Raising a lower bound a few operators at a time: one O–O σ bond and one lone pair of 1,2-dioxetane with its O3–O4 bond stretched to 1.80 Å

1,2-dioxetane (C₂H₄O₂, SMILES C1COO1, with its heavy atoms numbered from the left), with its O3–O4 bond stretched from 1.43 to 1.80 Å. We keep 4 electrons in 3 atom-centred combinations of RHF/6-31G orbitals, and freeze the other 28. They are 1 = p(O3→O4), 2 = p(O4→O3), 3 = p(O4).

Let a_p and b_p remove an up and a down electron from orbital p, and E_pq = a_p†a_q + b_p†b_q. Then H = Σ h_pq E_pq + ½ Σ (pq|rs) (E_pq E_rs − δ_qr E_ps) is defined by these rounded integrals, with h_pq = h_qp and (pq|rs) = (qp|rs) = (rs|pq). Any others are set to zero. That can drop small repulsion integrals, apart from their mean field, which we add to h. With that and the rounding, this H is only a model of the active space. Energies are in millihartree.
h11 = −1597, h22 = −2387, h33 = −2316, h12 = −124, h13 = 2, h23 = 2
(11|11) = 826, (11|22) = 355, (11|33) = 307, (22|22) = 826, (22|33) = 723, (33|33) = 792
(12|12) = 8, (23|23) = 44
(11|12) = −12, (22|12) = −12, (33|12) = −14

E₀ is the lowest energy of this finite-basis H for N↑ = 2 up and N↓ = 2 down electrons. Write u_p = a_p†a_p and d_p = b_p†b_p for the occupations. ⟨H⟩ is linear in the moments, the expectation values of normal-ordered products, which make up the reduced density matrices (RDMs). As H is real, we can take the state to be real, so that a product and its adjoint have the same moment. We also average every state over exchanging up and down, so that ⟨d1⟩ = ⟨u1⟩ and so on. Minimizing ⟨H⟩ over all values of the moments that meet a chosen set of necessary conditions is a semidefinite program, and gives a lower bound (the variational 2-RDM method, or bootstrap).

The N-representability conditions that we impose are:
- Sum rules: ⟨(N↑ − 2)X⟩ = ⟨(N↓ − 2)X⟩ = 0, where X is 1, a_p†a_q or b_p†b_q.
- Box bounds: a product of occupations has a moment between 0 and 1, and any other moment is within ±0.5.
- ⟨A†A⟩ ≥ 0 for each single operator A that is a product of one or two creators or annihilators.
- The square O†O has ⟨O†O⟩ ≥ 0 for every real combination O of the operators in a chosen basis, so that their moment matrix ⟨A†B⟩ is positive semidefinite. It has a block for each way of changing N↑ and N↓, up to exchanging them: a†a (with b†b and 1), a†b, aa, ba, a†a†, a†b†, a and a†. Complete blocks give the P (pair), Q (hole pair) and G (particle–hole) conditions. With only two holes, Q alone would already be exact.

This H is small enough to diagonalize, so we do that first. To make a trial state, we take the main kets of the exact lowest state, and optimize and round their amplitudes. This trial state, which we don't normalize, gives an upper bound. In its kets, pq creates the singlet pair a_p†b_q† + a_q†b_p†, and pp creates a_p†b_p†.
ψ = 50|12 33⟩ + 26|11 33⟩ + 26|22 33⟩ − 2|11 22⟩
Its energy is U ≈ −5613.542, and its correlation energy, counted from the determinant of its most occupied natural orbitals, is 76. The orbitals hold 1.00, 1.00 and 2.00 electrons. By the gap we mean U minus the lower bound, and by a gain or loss a rise or fall of the lower bound. We also solve with complete blocks beforehand, and use that bound and E₀ to judge our progress and decide when to stop.

We start with an empty basis. The bound is then −5893.0.

At each step we look for single operators or small groups that would rule out the current minimizer, and shortlist them, mainly by cheap estimates that use ψ. We try each candidate by solving again, and keep the one that raises the bound most per operator. Those that we show or work through are picked afterwards: the winner, and a sample that favours large gains and violations. Choices are made before rounding, and ties or very near ties are broken arbitrarily. Gains, losses and computed bounds follow from the rounded gaps, so a very small gain or loss shows as zero. Moments, matrix entries, weights and other diagnostics are each rounded from unrounded values, so they can disagree in the last digits, or show as zero when small. Numbers are computed in floating point unless they are called proved. Proved bounds are rounded outwards, and the windows between them come from the printed numbers, as do percentages. By the minimizer we mean the optimal moments, taken near their analytic centre if they aren't unique.

The dual solution is a certificate: it writes ⟨H⟩ as the bound plus nonnegative terms, such as weighted squares. A term's slack is its value in ψ, so the slacks add up to the gap and show where the bound, or ψ, falls short. In a tight certificate, an operator's square can therefore have a large weight only if the operator nearly annihilates ψ. A certificate's split into squares isn't unique, so squares that we quote in different places can come from different splits. In tables, O combines the new operators, and perhaps some already in the basis, so that its square has a negative average at the minimizer.

Step 1. The gap is 279.5. We try 22 candidates, and show 10.
The off-diagonal moments that lower the minimizer's energy most, relative to ψ, are ⟨a1†a2⟩ = 0.5 (0.41 in ψ; coefficient −496 in ⟨H⟩, counting every term with this moment), ⟨a2†b3†b2a3⟩ = −0.5 (0.00 in ψ; coefficient 88 in ⟨H⟩), ⟨a2†b2†b3a3⟩ = −0.5 (−0.01 in ψ; coefficient 88 in ⟨H⟩) and ⟨a1†b2†b1a2⟩ = −0.5 (0.39 in ψ; coefficient 16 in ⟨H⟩).
add | O | ⟨O†O⟩ | in ψ | gain
u1, a3†a2, b3†b2 | a3†a2 + 0.9 b3†b2 + 0.6 u1 | −1.7 | 0.18 | 4.4
a3†a2, d1, b3†b2 | b3†b2 + 0.9 a3†a2 + 0.6 d1 | −1.7 | 0.18 | 4.4
a3†a2, b2†b3, b3†b2 | a3†a2 + 0.8 b3†b2 + 0.4 b2†b3 | −1.1 | 0.07 | 47.0
a3†a2, b3†b2 | a3†a2 + b3†b2 | −1.0 | <0.01 | 3.0
a1†b2, a2†b1 | a1†b2 − a2†b1 | −1.0 | 0.43 | 8.0
a1†b2, a2†b1, a2†b2 | a1†b2 − a2†b1 + 0.4 a2†b2 | −1.3 | 0.16 | 129.6
a2†b3, a3†b2 | a3†b2 − 0.6 a2†b3 | −0.42 | 0.17 | 23.5
a2†b2†, a3†b3† | a2†b2† + a3†b3† | −1.0 | 0.09 | 44.0
a2†b3†, a3†b2† | a2†b3† + a3†b2† | −1.0 | 0 | 44.0
a1†, a2†, a3† | a3† − 0.7 a1† − 0.7 a2† | −1.4 | 0.09 | 8.0
We keep a1†b2, a2†b1 and a2†b2. To see why a2†b1 and a2†b2 go together, note that a2†b1|11 33⟩ = a2†b2|12 33⟩. These kets have amplitudes 26 and 50 in ψ, so they cancel in a2†b1 − 0.52 a2†b2. Its square averages to 0 in ψ, against 0.11 for a2†b1 alone. The new certificate has a2†b2 in the square of a2†b2 + 0.8 a1†b2 − 0.8 a2†b1, with weight 405.

Step 2. The gap is 149.9. We try 22 candidates.
Off the diagonal, the energy is lowered most by ⟨a2†b3†b2a3⟩ = −0.5 (0.00 in ψ; coefficient 88 in ⟨H⟩), ⟨a2†b2†b3a3⟩ = −0.5 (−0.01 in ψ; coefficient 88 in ⟨H⟩), ⟨a1†b2†b1a2⟩ = −0.5 (0.39 in ψ; coefficient 16 in ⟨H⟩) and ⟨d3a1†a2⟩ = 0.5 (0.41 in ψ; coefficient −56 in ⟨H⟩).
As a check, we then solve for each operator not yet in block a†b, with these gains: a1†b1 → 13.7; a1†b3 → 0.0; a2†b3 → 0.0; a3†b1 → 0.0; a3†b2 → 0.0; a3†b3 → 43.1.
The best of these is also the best of our candidates. We keep a3†b3, which flips the spin in p(O4). The new certificate has a3†b3 in the square of a2†b2 + 0.8 a1†b2 − 0.8 a2†b1 − 0.11 a3†b3, with weight 407, and its cross terms with a3†b3 supply all of the coefficient 88 of ⟨a2†b3†b2a3⟩ in ⟨H⟩.

Step 3. The gap is 106.8. We try 22 candidates, and show 10.
Terms with most slack, taking at most one from each block: 88(0.5 + ⟨a2†b2†b3a3⟩) has 43; the square of a1†b1† with weight 264 has 28; 16(0.5 + ⟨a1†b2†b1a2⟩) has 14.
Off the diagonal, the energy is lowered most by ⟨a2†b2†b3a3⟩ = −0.5 (−0.01 in ψ; coefficient 88 in ⟨H⟩), ⟨a1†b2†b1a2⟩ = −0.5 (0.39 in ψ; coefficient 16 in ⟨H⟩), ⟨d3a1†a2⟩ = 0.5 (0.41 in ψ; coefficient −56 in ⟨H⟩) and ⟨a1†a3⟩ = −0.5 (0.00 in ψ; coefficient 8 in ⟨H⟩).
The minimizer has ⟨u1a2†a3⟩ = −0.5 (0.00 in ψ; coefficient 0 in ⟨H⟩), ⟨u2a1†a3⟩ = −0.5 (0.00 in ψ; coefficient 0 in ⟨H⟩), ⟨u1u2⟩ = 0.18, ⟨u1u3⟩ = 0.35, ⟨u2u3⟩ = 0.47 and ⟨u3a1†a2⟩ = 0.36. For O = a2a1 + 0.8 a3a1 − 0.7 a3a2,
⟨O†O⟩ = ⟨u1u2⟩ + 0.64⟨u1u3⟩ + 0.49⟨u2u3⟩ + 1.6⟨u1a2†a3⟩ + 1.4⟨u2a1†a3⟩ − 1.12⟨u3a1†a2⟩ = 0.18 + 0.22 + 0.23 − 0.80 − 0.70 − 0.40 = −1.27, against 0.11 in ψ.
Adding a2a1, a3a1 and a3a2 would constrain ⟨u1a2†a3⟩ and ⟨u2a1†a3⟩, whose box-bound terms have slack 2 + 2 = 4. They gain 7.0.
Other candidates:
add | O | ⟨O†O⟩ | in ψ | gain
a2†a3, b3†b2 | b3†b2 + 0.8 a2†a3 | −0.40 | 0.31 | 21.8
a3†a2, b2†b3 | a3†a2 + 0.8 b2†b3 | −0.40 | 0.31 | 21.8
a1†b1 | a1†b1 − a1†b2 − a2†b2 | −1.2 | 0.86 | 13.4
a1†b1, a2†b3, a3†b2 | a3†b2 − 0.9 a2†b2 − 0.8 a2†b3 + 0.5 a1†b1 | −1.3 | 1.1 | 43.0
a1†b3 | a3†b3 − 0.8 a1†b3 | −0.17 | 0.32 | 0.0
a3†b2 | a3†b2 − 0.9 a1†b2 − 0.8 a2†b2 | −1.0 | 0.04 | 0.0
a1†b1†, a2†b1† | a1†b1† + 0.7 a2†b1† | −0.37 | 0.013 | 2.9
a1†b1†, a2†b2† | a1†b1† − 0.7 a2†b2† | −0.12 | 0.010 | 39.9
a2†b2†, a3†b3† | a3†b3† + 0.9 a2†b2† | −0.85 | 0.072 | 43.9
We keep a2†b2† and a3†b3†. Note that a3†b3†|11 22⟩ = a2†b2†|11 33⟩. These kets have amplitudes −2 and 26 in ψ, so they cancel in a3†b3† + 0.077 a2†b2†. Its square averages to less than 0.0000001 in ψ, against 0.00063 for a3†b3† alone. The new certificate has a2†b2† in the square of a3†b3† + 0.06 a2†b2†, with weight 744, and its cross terms with a2†b2† supply all of the coefficient 88 of ⟨a2†b2†b3a3⟩ in ⟨H⟩.

Step 4. The gap is 62.9. We try 22 candidates, and show 6.
Slack in each block or other part of the certificate, leaving out any that rounds to zero: box bounds 23, single operators 28, a†b 12.
Terms with most slack: the square of a1†b1† with weight 264 has 28; 16(0.5 + ⟨a1†b2†b1a2⟩) has 14.
Off the diagonal, the energy is lowered most by ⟨a1†b2†b1a2⟩ = −0.5 (0.39 in ψ; coefficient 16 in ⟨H⟩), ⟨d3a1†a2⟩ = 0.5 (0.41 in ψ; coefficient −56 in ⟨H⟩) and ⟨a1†a3⟩ = −0.5 (0.00 in ψ; coefficient 8 in ⟨H⟩).
The minimizer has ⟨a2†a3⟩ = −0.5 (0.00 in ψ; coefficient 8 in ⟨H⟩), ⟨a1†a3⟩ = −0.5 (0.00 in ψ; coefficient 8 in ⟨H⟩), ⟨u1⟩ = 0.53, ⟨u2⟩ = 0.65, ⟨u3⟩ = 0.82 and ⟨a1†a2⟩ = 0.36. For O = a3† − 0.8 a2† − 0.7 a1†,
⟨O†O⟩ = [1 − ⟨u3⟩] + 0.64[1 − ⟨u2⟩] + 0.49[1 − ⟨u1⟩] + 1.6⟨a2†a3⟩ + 1.4⟨a1†a3⟩ − 1.12⟨a1†a2⟩ = 0.18 + 0.22 + 0.23 − 0.80 − 0.70 − 0.40 = −1.27, against 0.11 in ψ.
Adding a1†, a2† and a3† gains 6.9.
Other candidates:
add | O | ⟨O†O⟩ | in ψ | gain
a1†b1 | a1†b1 − a1†b2 − a2†b2 | −1.2 | 0.86 | 13.3
a1†b1, a3†b2 | a1†b2 + a2†b2 − 0.8 a1†b1 − 0.8 a3†b2 | −2.0 | 0.64 | 13.3
a3†b2 | a3†b2 − 0.9 a1†b2 − 0.8 a2†b2 | −1.0 | 0.04 | 0.0
a1†b1† | a1†b1† − 0.7 a2†b2† | −0.12 | 0.010 | 39.7
a2†b3† | a2†b3† − a3†b3† | −0.33 | 0.001 | 0.0
We keep a1†b1†, which puts a pair into p(O3→O4). Note that a1†b1†|22 33⟩ = a2†b2†|11 33⟩. These kets have amplitudes 26 and 26 in ψ, so they cancel in a1†b1† − a2†b2†. Its square averages to 0 in ψ, against 0.11 for a1†b1† alone. The new certificate has a1†b1† in the square of a2†b2† − a1†b1†, with weight 312.

Step 5. The gap is 23.15. We try 22 candidates, and show 10.
Slack by part: box bounds 23.1, a†b 0.1.
(a) The minimizer has ⟨u1a2†a3⟩ = −0.5 (0.00 in ψ; coefficient 0 in ⟨H⟩), ⟨u2a1†a3⟩ = −0.5 (0.00 in ψ; coefficient 0 in ⟨H⟩), ⟨u1u2⟩ = 0.00, ⟨u1u3⟩ = 0.50, ⟨u2u3⟩ = 0.5 and ⟨u3a1†a2⟩ = 0.40. For O = a2a1 + 0.7 a3a1 − 0.7 a3a2,
⟨O†O⟩ = ⟨u1u2⟩ + 0.49⟨u1u3⟩ + 0.49⟨u2u3⟩ + 1.4⟨u1a2†a3⟩ + 1.4⟨u2a1†a3⟩ − 0.98⟨u3a1†a2⟩ = 0.00 + 0.25 + 0.25 − 0.70 − 0.70 − 0.39 = −1.29, against 0.09 in ψ.
Adding a2a1, a3a1 and a3a2 would constrain ⟨u1a2†a3⟩ and ⟨u2a1†a3⟩, whose box-bound terms have slack 2.0 + 2.0 = 4.0. They gain 7.50.
(b) The minimizer has ⟨d2a1†a3⟩ = −0.33 (0.00 in ψ; coefficient 0 in ⟨H⟩), ⟨u2⟩ = 0.50, ⟨u1d2⟩ = 0.40 and ⟨u2d3⟩ = 0.5. For O = a3†b2 − 0.9 a1†b2,
⟨O†O⟩ = [⟨u2⟩ − ⟨u2d3⟩] + 0.81[⟨u2⟩ − ⟨u1d2⟩] + 1.8⟨d2a1†a3⟩ = 0.00 + 0.08 − 0.59 = −0.51, against 0.087 in ψ.
Adding a3†b2 would constrain ⟨a2†a3⟩, whose box-bound term has slack 2.0. It gains 0.00. The new minimizer satisfies this square mainly by moving ⟨d2a1†a3⟩ from −0.33 to 0.
(c) The minimizer has ⟨a1†b2†b1a2⟩ = −0.5 (0.39 in ψ; coefficient 16 in ⟨H⟩), ⟨u1⟩ = 0.5, ⟨u1d1⟩ = 0.10, ⟨u2d2⟩ = 0.10, ⟨a1†a2⟩ = 0.40, ⟨d1a1†a2⟩ = 0.10 and ⟨d2a1†a2⟩ = 0.20. For O = a1†b1 − a1†b2 − 0.9 a2†b2,
⟨O†O⟩ = [⟨u1⟩ − ⟨u1d1⟩] + [⟨u2⟩ − ⟨u1d2⟩] + 0.81[⟨u2⟩ − ⟨u2d2⟩] − 2[⟨a1†a2⟩ − ⟨d1a1†a2⟩] + 1.8⟨a1†b2†b1a2⟩ − 1.8⟨d2a1†a2⟩ = 0.40 + 0.10 + 0.32 − 0.60 − 0.90 − 0.36 = −1.04, against 0.75 in ψ.
Adding a1†b1 would constrain ⟨a1†b2†b1a2⟩, whose box-bound term has slack 14.3. It gains 14.50.
Gains from other candidates: a2†a1, a3†a1 and u3 → 6.66; b2†b1, d2 and b3†b1 → 6.86; a3†b1 → 0.00; a1†b2† → 0.78; a1†b2† and a2†b1† → 9.51; a2†b3† → 0.00; a1†, a2† and a3† → 7.50.
We keep a1†b1, which flips the spin in p(O3→O4). The new certificate has a1†b1 in the square of a1†b2 + 0.73 a2†b2 − 0.64 a2†b1 − 0.23 a1†b1, with weight 47, and its cross terms with a1†b1 supply all of the coefficient 16 of ⟨a1†b2†b1a2⟩ in ⟨H⟩.

Step 6. The gap is 8.65. We try 22 candidates, and show 9.
Slack by part: box bounds 8.0, a†b 0.7.
Terms with most slack: 4.0(0.5 + ⟨a1†a3⟩) has 2.0; 4.0(0.5 + ⟨a2†a3⟩) has 2.0.
(a) The minimizer has ⟨a2†a3⟩ = −0.5 (0.00 in ψ; coefficient 8 in ⟨H⟩), ⟨u2⟩ = 0.69 and ⟨u3⟩ = 0.81. For O = a3† − 0.9 a2†,
⟨O†O⟩ = [1 − ⟨u3⟩] + 0.81[1 − ⟨u2⟩] + 1.8⟨a2†a3⟩ = 0.19 + 0.25 − 0.90 = −0.46, against 0.41 in ψ.
Adding a2† and a3† would constrain ⟨a2†a3⟩, whose box-bound term has slack 2.0. They gain 2.05.
(b) The minimizer has ⟨d1a2†a3⟩ = −0.33 (0.00 in ψ; coefficient 0 in ⟨H⟩), ⟨u1⟩ = 0.50, ⟨u1d2⟩ = 0.47 and ⟨u1d3⟩ = 0.50. For O = a2†b1 − a3†b1,
⟨O†O⟩ = [⟨u1⟩ − ⟨u1d2⟩] + [⟨u1⟩ − ⟨u1d3⟩] + 2⟨d1a2†a3⟩ = 0.03 + 0.00 − 0.66 = −0.63, against 0.11 in ψ.
Adding a3†b1 would constrain ⟨a1†a3⟩, whose box-bound term has slack 2.0. It gains 0.00. The new minimizer satisfies this square mainly by moving ⟨d1a2†a3⟩ from −0.33 to 0.
(c) The minimizer has ⟨d3a1†a3⟩ = −0.33 (0.00 in ψ; coefficient 0 in ⟨H⟩) and ⟨u3⟩ = 0.81 (1.00 in ψ). For A = a3†b3, B = a1†b3, C = a2†b3 and D = a3†b2,
⟨A†A⟩ = ⟨u3⟩ − ⟨u3d3⟩ = 0.19
⟨A†B⟩ = −⟨d3a1†a3⟩ = 0.33, ⟨B†B⟩ = ⟨u3⟩ − ⟨u1d3⟩ = 0.31
⟨A†C⟩ = −⟨d3a2†a3⟩ = 0.33, ⟨B†C⟩ = −⟨d3a1†a2⟩ = −0.36, ⟨C†C⟩ = ⟨u3⟩ − ⟨u2d3⟩ = 0.31
⟨A†D⟩ = ⟨a2†a3⟩ − ⟨d3a2†a3⟩ = −0.17, ⟨B†D⟩ = −⟨a1†b2†b3a3⟩ = 0, ⟨C†D⟩ = −⟨a2†b2†b3a3⟩ = 0.00, ⟨D†D⟩ = ⟨u2⟩ − ⟨u2d3⟩ = 0.19
So O = A − 0.9B − 0.9C + 0.3D has ⟨O†O⟩ = −1.2, against 0.15 in ψ.
Adding a1†b3, a2†b3 and a3†b2 would constrain ⟨a1†a3⟩ and ⟨a2†a3⟩, whose box-bound terms have slack 2.0 + 2.0 = 4.0. They gain 6.39, though none of them helps alone.
Gains from other candidates: u1, a1†a3 and a2†a3 → 5.24; a1†a2 and a3†a2 → 1.39; a2†a1, a3†a1 and u3 → 5.34; a3†b2 → 0.00; a2a1, a3a1 and a3a2 → 6.20; a1†, a2† and a3† → 6.20.
We keep a1†b3, a2†b3 and a3†b2.

If a square averages to −v at the minimizer, forcing it up to zero should raise the bound by about kv²/2, where k is its stiffness. A new operator often gains more than that, since it allows other squares too. One extra solve gives the stiffness of every square: 1/k = gᵀ(∇²Φ)⁻¹g, where g is the gradient of that average with respect to the independent moments, and Φ = −μ Σ log det is the interior-point solver's barrier, summed over the blocks and scalar inequalities, at the central path's point with μ = gap/200. These estimates can be a poor guide, so we leave them out at steps where box bounds account for much of the gap, and out of a step's table, or its set of worked examples, if that has an estimate far above the gap.

Step 7. The gap is 2.255. We try 22 candidates, and show 9.
(a) The minimizer has ⟨d1a1†a3⟩ = −0.32 (0.00 in ψ; coefficient 0 in ⟨H⟩), ⟨d1a2†a3⟩ = −0.22 (0.00 in ψ; coefficient 0 in ⟨H⟩), ⟨u1⟩ = 0.50, ⟨u1d1⟩ = 0.07, ⟨u1d2⟩ = 0.43, ⟨u1d3⟩ = 0.50 and ⟨d1a1†a2⟩ = 0.10. For O = a3†b1 − 0.7 a2†b1 − 0.5 a1†b1,
⟨O†O⟩ = [⟨u1⟩ − ⟨u1d3⟩] + 0.49[⟨u1⟩ − ⟨u1d2⟩] + 0.25[⟨u1⟩ − ⟨u1d1⟩] + 1.4⟨d1a2†a3⟩ + ⟨d1a1†a3⟩ − 0.7⟨d1a1†a2⟩ = 0.00 + 0.03 + 0.11 − 0.31 − 0.32 − 0.07 = −0.56, against 0.008 in ψ.
Adding a3†b1 would give the enlarged matrix the lowest eigenvalue −0.38, whose eigenvector's square has stiffness 80, which suggests a gain of 5.8, except that a gain can't exceed the gap. It gains 1.779.
(b) The minimizer has ⟨d1a1†a2⟩ = 0.102 (0.20 in ψ; coefficient −48 in ⟨H⟩), ⟨u1⟩ = 0.502, ⟨u2⟩ = 0.58 and ⟨a1†a2⟩ = 0.352. For O = a1†b1† + 0.6 a1†b2†,
⟨O†O⟩ = [1 − 2⟨u1⟩ + ⟨u1d1⟩] + 0.36[1 − ⟨u1⟩ − ⟨u2⟩ + ⟨u1d2⟩] + 1.2[⟨d1a1†a2⟩ − ⟨a1†a2⟩] = 0.066 + 0.125 − 0.300 = −0.109, against 0.003 in ψ.
Adding a1†b2† would give eigenvalue −0.082 and stiffness 690, so we expect 2.3, except that a gain can't exceed the gap. It gains 2.159.
Gains from other candidates: a3†a1, u3 and d3 → 0.118; a3†a1 and d1 → 0.222; u3, b3†b1 and d3 → 0.118; a2a1, a3a1 and a3a2 → 0.483; a1†b3† → 1.104; a2†b1† → 2.159; a1†, a2† and a3† → 0.483.
We keep a1†b2†, which puts a pair into p(O3→O4) and p(O4→O3). Note that a1†b1†|22 33⟩ = −a1†b2†|12 33⟩. These kets have amplitudes 26 and 50 in ψ, so they cancel in a1†b1† + 0.52 a1†b2†. Its square averages to 0 in ψ, against 0.11 for a1†b1† alone. The new certificate has a1†b2† in the square of a1†b1† + 0.58 a1†b2† + 0.12 a2†b2†, with weight 458.

With 12 operators added, the bound is −5613.638 and the gap is 0.096. We stop here, because little is left to gain in this way.

To judge what completing one block would gain, we can add up kv²/2 over the negative eigenvectors that it would have at the last minimizer:
block | lowest eigenvalue | Σ kv²/2 | gain
a†a | −0.023 | 0.17 | 0.057
a†b | −0.025 | 0.053 | 0.057
aa | −0.00074 | 0.007 | 0.010
ba | −0.0028 | 0.009 | 0.021
a†a† | 0 | 0 | 0.000
a†b† | −0.025 | 0.12 | 0.057
Completing every block, which gives all of P, Q and G, would leave a gap of 0.039. Adding the T1 and T2 conditions as well, ⟨O†O + OO†⟩ ≥ 0 for every cubic O, would leave 0.039.

To see which of the first 6 choices still matter, we take each out of the final basis in turn:
operators | gain when added | loss if removed now
a1†b2, a2†b1, a2†b2 | 129.6 | 220.7
a3†b3 | 43.1 | 44.1
a2†b2†, a3†b3† | 43.9 | 7.94
a1†b1† | 39.7 | 39.6
a1†b1 | 14.50 | 15.40
a1†b3, a2†b3, a3†b2 | 6.39 | 7.93

A cheaper search takes the candidate with the highest score per operator at each step, without trying the others. Let −v be the lowest eigenvalue that the candidate's block would have at the minimizer, and s the average in ψ of that eigenvector's square. From the same start, each score picks up to 12 operators, and stops sooner if it finds no candidate that fits. These are its picks, and the gap after each:
By the violation v: u1, a3†a2 and b3†b2 → 275.1; d3 → 272.5; a2†a1 and b2†b1 → 235.2; a1†a2 → 204.1; a2†a3 → 164.3; d2 → 50.4; d1 and b1†b2 → 11.24; a1†a3 → 11.24.
By the relative violation v/(v + s): a2†b3† and a3†b2† → 235.5; a3†b3† → 235.5; a1†b3† → 235.5; a2†b2† → 191.5; a2†b1† → 191.5; a1†b1† → 18.38; a3†b1† → 14.38; a1†b2† → 0.039.
By their product v²/(v + s): a2†b3† and a3†b2† → 235.5; a2†b2† and a3†b3† → 191.5; a1†b1† → 183.5; a1†b2† and a1†b3† → 14.38; a2†b1† → 0.039; a3†b1† → 0.039.
The search above left 0.096 after 12 operators.

For a proof in whole numbers, we take the conditions that we chose, and leave out operators or split blocks wherever that loses little. We then search for whole numbers near their sum-of-squares certificate for 4⟨H⟩, by lattice reduction and simulated annealing. Each Gram matrix Z below is given by its lower triangle. It is positive semidefinite, since in Gaussian elimination every pivot is positive, and so Σ Z_AB ⟨A†B⟩ ≥ 0.

a2†b1: 2313
a1†b2: −32 559
a1†b1: 990 0 477
a2†b2: −215 306 −32 237
a3†b3: 171 −171 0 −176 185
a3†b2: −18 −16 −9 −10 6 29
a2†b3: 16 18 9 10 −6 0 1
Pivots: 2313, 559, 53, 0.36, 31, 18, 0.21

a3†b3†: 2734
a1†b1†: 0 1960
a1†b2†: 0 1006 571
a2†b2†: 176 0 107 221
Pivots: 2734, 1960, 55, 0.19

Single squares, with |O|² = O†O: 1859|a2†b3†|²
Sum rules: (N↑ − 2)(−7547 − 114 u1 − 224 a1†a2 + 2862 u2 + 2570 u3 + 1821 d1 − 224 b1†b2 + 3320 d2 + 635 d3)
Subtract the averages of all these from 4⟨H⟩. For example, these coefficients of 4⟨H⟩ split as follows:
⟨a1†a2⟩: −1984 = −430 (a†b) − 2226 (a†b†) + 672 (sum rules)
⟨a1†a3⟩: 32 = 32 (a†b)
⟨a2†a3⟩: 32 = 32 (a†b)
⟨d1a1†a2⟩: −192 = −1980 (a†b) + 2012 (a†b†) − 224 (sum rules)
⟨u3a1†a2⟩: −224 = −224 (sum rules)
⟨a1†b2†b1a2⟩: 64 = 64 (a†b)
⟨a1†b1†b2a2⟩: 64 = 64 (a†b)
⟨d2a1†a2⟩: −192 = −182 (a†b) + 214 (a†b†) − 224 (sum rules)
⟨d3a1†a2⟩: −224 = −224 (sum rules)
⟨a2†b2†b3a3⟩: 352 = 352 (a†b†)
The remainder is −22439 + 28⟨u1u2⟩ − 16⟨u3d3⟩, which by the box bounds is at least −22455.
So E₀ ≥ −22455/4. The computed bound was −5613.638, so this shorter proof gives up 0.112.

With the trial state, we have proved −5613.750 ≤ E₀ ≤ −5613.541, a window of 0.209, or 0.28% of ψ's correlation energy. Our earlier diagonalization gave E₀ ≈ −5613.581, so the lower bound is off by 0.169 and the upper by 0.040.